Ground-state bootstrap of two coupled Kerr oscillators with two-photon driving

Bosonic modes a and b have, with no cut-off on the number of quanta,
  H = a†²a² − a†a + 2(a†² + a²) + b†²b² − 3b†b + 2(a†b + b†a).
Bound its lowest eigenvalue E₀ on both sides.

Bounds, including derived ones, are rounded outwards (lower ones down, upper ones up). Widths and growth factors come from the printed numbers, and keep two significant digits.

Means are taken in a ground state, averaged over (a, b) → (−a, −b) and complex conjugation, so they are real. The equations of motion are
  [a, H] = 2a†a² + 4a† − a + 2b
  [b, H] = 2b†b² + 2a − 3b
Stationarity, ⟨[O, H]⟩ = 0, gives
  O = a²: 4⟨a†a³⟩ + 8⟨a†a⟩ + 4⟨ab⟩ + 4 = 0
  O = a†b: −2⟨a†b†a²⟩ + 2⟨b†²ab⟩ + 2⟨a†a⟩ − 4⟨ab⟩ − 2⟨b†a⟩ − 2⟨b†b⟩ = 0
  O = ab: 2⟨a†a²b⟩ + 2⟨b†ab²⟩ + 2⟨a²⟩ − 4⟨ab⟩ + 4⟨b†a⟩ + 2⟨b²⟩ = 0
  O = b²: 4⟨b†b³⟩ + 4⟨ab⟩ − 4⟨b²⟩ = 0
No operator lowers the ground energy, so ⟨O†[H, O]⟩ ≥ 0:
  O = a: −2⟨a†²a²⟩ − 4⟨a²⟩ + ⟨a†a⟩ − 2⟨b†a⟩ ≥ 0
  O = a†: 2⟨a†²a²⟩ + 4⟨a²⟩ + 3⟨a†a⟩ + 2⟨b†a⟩ − 1 ≥ 0
  O = b: −2⟨b†²b²⟩ − 2⟨b†a⟩ + 3⟨b†b⟩ ≥ 0
  O = b†: 2⟨b†²b²⟩ + 2⟨b†a⟩ + ⟨b†b⟩ − 3 ≥ 0
  O = a†a: −8⟨a²⟩ − 2⟨b†a⟩ ≥ 0
  O = a†b: 2⟨a†²b†a²b⟩ − 2⟨a†b†²ab²⟩ − 2⟨a†b†a²⟩ + 4⟨b†a²b⟩ + 6⟨a†b†ab⟩ + 2⟨b†²ab⟩ − 2⟨b†²b²⟩ − 2⟨b†a⟩ + 2⟨b†b⟩ ≥ 0

For a short certificate, H equals −20.35 + Σ v†Gv, where the positive pivots of G's Gaussian elimination show that it is a sum of squares:
  v = (a², b†b, b†a, a†b, a†a, a†², 1), G = [0.45245, −0.0256, 0.03236, 0.0313, −0.1249, 0, 2.205; −0.0256, 1, 0.3128, −0.3128, −0.21405, 0.0256, −2.2235; 0.03236, 0.3128, 0.1739, 0, −0.1141, −0.0313, 0.0179; 0.0313, −0.3128, 0, 0.2542, 0.1141, −0.03236, 1.3227; −0.1249, −0.21405, −0.1141, 0.1141, 0.4934, 0.1249, −1.096825; 0, 0.0256, −0.0313, −0.03236, 0.1249, 0.05415, −0.53605; 2.205, −2.2235, 0.0179, 1.3227, −1.096825, −0.53605, 20.21655], pivots ≈ 0.45, 1.0, 0.072, 0.029, 0.037, 2.4×10⁻⁴, 0.049
    v†Gv = a†²a² + b†²b² + 1.91875(a†² + a²) − 1.30975a†a − 0.06472(a†b† + ab) + 1.7675(a†b + b†a) − 3.1928b†b + 20.32485
  v = (b, a, a†), G = [0.1928, 0.2325, 0.06472; 0.2325, 0.2846, 0.08125; 0.06472, 0.08125, 0.02515], pivots ≈ 0.19, 0.0042, 0.0010
    v†Gv = 0.08125(a†² + a²) + 0.30975a†a + 0.06472(a†b† + ab) + 0.2325(a†b + b†a) + 0.1928b†b + 0.02515
So E₀ ≥ −20.35.

By themselves, squares O†O with O above degree 2 add nothing, since their leading terms can't cancel. They count in the rows that impose both ⟨O†O⟩ ≥ 0 and ⟨O†[H, O]⟩ ≥ 0. The table has the least and greatest ⟨H⟩ that the constraints allow, for all O up to a degree, from exactly checked semidefinite duals. The width between them is relative to 1.44, the best upper bound's gain over the best coherent state, whose energy is about −18.375.

constraints | free moments | lower | upper | width | seconds
squares only | 25 | −19.98 | none | — | 0.04
both, degree 2 | 35 | −19.97 | −6.37 | 9.4 | 0.1
both, degree 3 | 76 | −19.833 | −19.46 | 0.26 | 0.7
both, degree 4 | 138 | −19.81199 | −19.8088 | 0.0022 | 5
both, degree 5 | 225 | −19.81182896 | −19.81166 | 1.2×10⁻⁴ | 55

A trial state with 30 oscillator states a mode gives E₀ ≤ −19.81182895. With constraints left out at degree 4, each bound's distance from the opposite end of the best interval, [−19.81182896, −19.81182895], grows by the factor in brackets:

restriction | lower | upper
O above degree 2 only annihilates | −19.892 (×500) | −16.03 (×1200)
O above degree 2 has at most one creation operator | −19.8169 (×31) | −19.47 (×110)
no O above degree 2 mixes modes | −19.823 (×69) | −18.82 (×330)
⟨O†[H, O]⟩ ≥ 0 only to degree 3, stationarity kept | −19.81202 (×1.2) | −19.8070 (×1.6)
⟨O†O⟩ only to degree 3 | −19.8157 (×24) | −19.793 (×6.2)

With ⟨H⟩ at most the trial state's energy, the constraints bound other means, beside uncertified values.

mean of | certified at degree 4 | an optimum with squares only
a†a | [3.49422, 3.49519] | 3.50
b†b | [2.95230, 2.95325] | 2.96
a†²a² | [11.3718, 11.3757] | 11.27
a†² + a² | [−6.64951, −6.64863] | −6.62
a†b + b†a | [−6.1975, −6.1955] | −6.22
a†b† + ab | [5.9067, 5.9080] | 5.87
a†b†ab | [10.0429, 10.0480] | 10.02

The best coherent state, rounded to a = 1.8i and b = −1.6i, gives E₀ ≤ −18.348. The ratio ⟨a†²a²⟩/⟨a†a⟩² is in [0.9308, 0.9318], so the number distribution is narrower than Poisson's. The covariance of a†a and b†b is negative, in [−0.280, −0.267].